Confining the equilibrium size of ¹B₃u in two electrons on four charges 1/2 (60° rhombus)

Two electrons move in the continuum around fixed point charges: X(1), X(2), X(3) and X(4) go round a rhombus of side R, whose angle at X(1) is 60°. In atomic units Ĥ = h₁ + h₂ + 1/r₁₂ + C/R, with h = −∇²/2 − (1/2)/r_X(1) − (1/2)/r_X(2) − (1/2)/r_X(3) − (1/2)/r_X(4). Here C/R is the centres' exact repulsion, so C is 5·(1/4)/1 + (1/4)/1.732 ≈ 1.394. The point group is D2h, with X(1) at (0.87, 0, 0)R, X(2) at (0, 0.50, 0)R, X(3) at (−0.87, 0, 0)R and X(4) at (0, −0.50, 0)R. E(R) is the lowest level in ¹B₃u (transforming like x). Where is its minimum, with the shape held fixed?

Bounds are rounded outwards (lower ones down, upper ones up), C is rounded down in the bound for small R, and each chord's constant term comes from its rounded slope. Gaps and percentages come from the printed numbers, and the gaps are rounded up.

At each size, h is replaced by certified lower bounds on its levels, and 1/r₁₂ by the smaller (Q r₁₂ Q)⁻¹ on a set Q of orbital pairs. That is Bazley's lower bound on E, and it also gives a ρ below the next level. A normalized ψ of K correlated Gaussians gives the upper bound λ, with residual r = (Ĥ − λ)ψ. For a shift c that makes Ĥ + c positive, (Ĥ − E)(Ĥ − ρ)/(Ĥ + c) ≥ 0. This weighted form of Temple's inequality puts E within the gap μ(ρ + c)/(ρ − λ) of λ, for a certified μ ≥ ⟨r|(Ĥ + c)⁻¹|r⟩, rounded up far enough to cover the rounding of λ. An uncertified scan with a small basis locates the well and guides the choice of sizes. At R = 3.4, where ρ = −0.317 and c = 1.38:

K | λ | weighted gap
8 | −0.3543 | 0.00579·1.063/0.0373 ≤ 0.1651
16 | −0.3564 | 0.00138·1.063/0.0394 ≤ 0.0373
32 | −0.35701 | 0.000254·1.063/0.04001 ≤ 0.00675
64 | −0.357105 | 3.02×10⁻⁵·1.063/0.040105 ≤ 0.000801
128 | −0.3571162 | 3.62×10⁻⁶·1.063/0.0401162 ≤ 0.0000960
256 | −0.3571174 | 5.62×10⁻⁷·1.063/0.0401174 ≤ 0.0000149

The well's lowest upper bound is U = −0.3571174, at R = 3.4. Other sizes, each with its own c, can do with fewer Gaussians where they lie well above that:

R | Bazley | ρ | K | λ | weighted gap | best lower bound L | seconds
1.2 | −0.1189 | −0.082 | 8 | −0.1093 | 0.00791·2.397/0.0273 ≤ 0.6946 | −0.1189 | 14
2.4 | −0.3465 | −0.291 | 64 | −0.339863 | 3.22×10⁻⁵·1.359/0.048863 ≤ 0.000896 | −0.340759 | 26
3.02 | −0.3603 | −0.300 | 128 | −0.3554824 | 3.85×10⁻⁶·1.169/0.0554824 ≤ 0.0000812 | −0.3555636 | 51
3.26 | −0.3611 | −0.319 | 256 | −0.3569478 | 5.60×10⁻⁷·1.084/0.0379478 ≤ 0.0000160 | −0.3569638 | 110
3.335 | −0.3611 | −0.318 | 256 | −0.3570918 | 5.43×10⁻⁷·1.074/0.0390918 ≤ 0.0000150 | −0.3571068 | 110
3.4 | −0.3611 | −0.317 | 256 | −0.3571174 | 5.62×10⁻⁷·1.063/0.0401174 ≤ 0.0000149 | −0.3571323 | 120
3.44 | −0.3610 | −0.317 | 256 | −0.3570913 | 6.30×10⁻⁷·1.048/0.0400913 ≤ 0.0000165 | −0.3571078 | 110
3.52 | −0.3607 | −0.316 | 256 | −0.3569520 | 6.59×10⁻⁷·0.888/0.0409520 ≤ 0.0000143 | −0.3569663 | 120
3.8 | −0.3591 | −0.314 | 128 | −0.3557132 | 3.79×10⁻⁶·0.84/0.0417132 ≤ 0.0000764 | −0.3557896 | 40
4.7 | −0.3505 | −0.298 | 64 | −0.347404 | 3.22×10⁻⁵·0.766/0.049404 ≤ 0.000500 | −0.347904 | 17
8 | −0.3140 | −0.265 | 8 | −0.3110 | 0.00324·0.721/0.0460 ≤ 0.0508 | −0.3140 | 9.2
17 | −0.2749 | −0.239 | 8 | −0.2732 | 0.00183·0.819/0.0342 ≤ 0.0439 | −0.2749 | 32

Scaling lengths by R turns R²Ĥ into a kinetic energy plus R times a fixed potential, so R²E is concave and lies above its chords. Between sizes a and b, R²(E − U) is therefore at least its own chord less |U|(R − a)(b − R). Give each size with L > U the reach w = R√((L − U)/|U|), rounded down. By Cauchy–Schwarz, E stays above U between two sizes whose reaches add up to more than the step between them:

R | L − U | w | w + next w, against the step
1.2 | 0.2382174 | 0.98 | 1.493 > 1.2
2.4 | 0.0163584 | 0.513 | 0.712 > 0.62
3.02 | 0.0015538 | 0.199 | 0.2666 > 0.24
3.26 | 0.0001536 | 0.0676 | 0.0857 > 0.075
3.335 | 0.0000106 | 0.0181 | —
3.4 | −0.0000149 | no reach | —
3.44 | 0.0000096 | 0.0178 | 0.0902 > 0.08
3.52 | 0.0001511 | 0.0724 | 0.3034 > 0.28
3.8 | 0.0013278 | 0.231 | 0.985 > 0.9
4.7 | 0.0092134 | 0.754 | 3.524 > 3.3
8 | 0.0431174 | 2.77 | 10.92 > 9
17 | 0.0822174 | 8.15 | —

For small R, uniting the centres and dropping the electrons' repulsion (1s², charge 2) gives E ≥ −4 + 1.3943/R, which is at least 0.64 up to R = 0.3. Its reach there is 0.501, and 1.481 > 0.9 joins it to R = 1.2. Over R ≤ 17, then, E is lowest between R = 3.335 and 3.44 (±1.5%), which proves a local minimum. The chords there, rounded down to R²E ≥ 4.0643585 − 2.4096494R and 4.1523760 − 2.4355369R, keep E above −0.357155 and −0.357136, so that minimum is in [−0.357155, −0.3571174]. Reaching R = 17 from there costs at least 0.0822174. The minimum is between 0.1071174 and 0.107155 below separated centres with one 1s electron on a charge 1/2 and one 1s electron on another charge 1/2 (−1/8 − 1/8 = −0.25), a depth known to ±0.018%. Other ways of breaking up, or of changing shape, may lie lower. Bazley's bounds alone first exceed U at R = 2.4 and 4.7, going outwards.